Can the atom pτ⁻ bind an electron?

With rounded mass ratios and Coulomb forces alone, (p, τ⁻, e⁻) has masses 1840, 3480 and 1 and charges 1, −1 and −1. In the 3D continuum (ħ = 1),
H = p₁²/3680 + p₂²/6960 + p₃²/2 − 1/r₁₂ − 1/r₁₃ + 1/r₂₃.
E is the bottom of the spectrum at zero total momentum.

Bounds within the proof are rounded outwards (lower ones down, upper ones up), with their coefficients rounded in the safe direction. Percentages come from the printed numbers.

1. Splitting off the atom. The atom's reduced mass is at least 1200, so its ground state φ lies at least 450 below its other states. Particle 3, at R from the atom's centre of mass, has a reduced mass M < 1 and feels W = 1/r₂₃ − 1/r₁₃. Write ψ = φ·f(R) + χ, with χ orthogonal to φ at each R. The energy above the atom is then χ's part, f's part and their cross term. Without the repulsion, particle 3's kinetic energy and attraction are at least the hydrogenic −M/2. So χ's part is at least 449.5‖χ‖².

2. The static potential. In φ, particles 1 and 2 form clouds e^(−3680r) and e^(−6960r) about the centre of mass, so W averages to (1840 + 1/R)e^(−3680R) − (3480 + 1/R)e^(−6960R). That's positive, as the attracting cloud is the wider.

3. The coupling. With t = r/R, R²/|R − r|² averages over directions to Σ t^(2ℓ)/(2ℓ + 1) for t < 1, and to Σ t^(−2ℓ−2)/(2ℓ + 1) for t > 1. The ℓ = 0 term is at most 1, and the rest integrate over ln r to Σ 1/(2ℓ(ℓ + 1)) = 1/2. A cloud e^(−2x) has the weight 4x³e^(−2x) ≤ 13.5e^(−3) < 0.68 per unit of ln r. So each term of W has a mean square below (1 + 0.68/2)/R², and, as their signs differ, ⟨W²⟩ < 2.68/R². Using up χ's margin, 2|⟨χ|W|φf⟩| ≤ 449.5‖χ‖² + 0.00597∫f²/R², since 2.68/449.5 ≤ 0.00597.

4. Hardy's inequality. The kinetic energy of f is at least ∫f²/(8R²), and 0.00597 < 1/8. So no state lies below the atom, while spreading f out approaches it.

Result: E is exactly the atom's energy, −1840·3480/(2·5320) ≈ −601.8, so nothing binds. The proof uses 4.8% of Hardy's term. It would still work for a third particle of mass 20, as 2.68/(450 − 20/2) ≤ 1/(8·20).

Second case. With rounded mass ratios and Coulomb forces alone, (p, τ⁻, e⁺) has masses 1840, 3480 and 1 and charges 1, −1 and 1. In the 3D continuum (ħ = 1),
H = p₁²/3680 + p₂²/6960 + p₃²/2 − 1/r₁₂ + 1/r₁₃ − 1/r₂₃.

1. Splitting off the atom. The atom's reduced mass is at least 1200, so its ground state φ lies at least 450 below its other states. Particle 3, at R from the atom's centre of mass, has a reduced mass M < 1 and feels W = 1/r₁₃ − 1/r₂₃. So χ's part is at least 449.5‖χ‖².

2. The static potential. In φ, particles 1 and 2 form clouds e^(−3680r) and e^(−6960r) about the centre of mass, so W averages to (3480 + 1/R)e^(−6960R) − (1840 + 1/R)e^(−3680R). With x = 1840R the negative term is x(1 + x)e^(−2x)/(1840R²) < 0.3/(1840R²), so the average is above −0.00017/R².

3. The coupling. As in the last case.

4. Hardy's inequality. The kinetic energy of f is at least ∫f²/(8R²), and 0.00017 + 0.00597 < 1/8.

Result: E is exactly the atom's energy, −1840·3480/(2·5320) ≈ −601.8, so nothing binds. The proof uses 4.9% of Hardy's term. It would still work for a third particle of mass 19, as 0.00017 + 2.68/(450 − 19/2) ≤ 1/(8·19).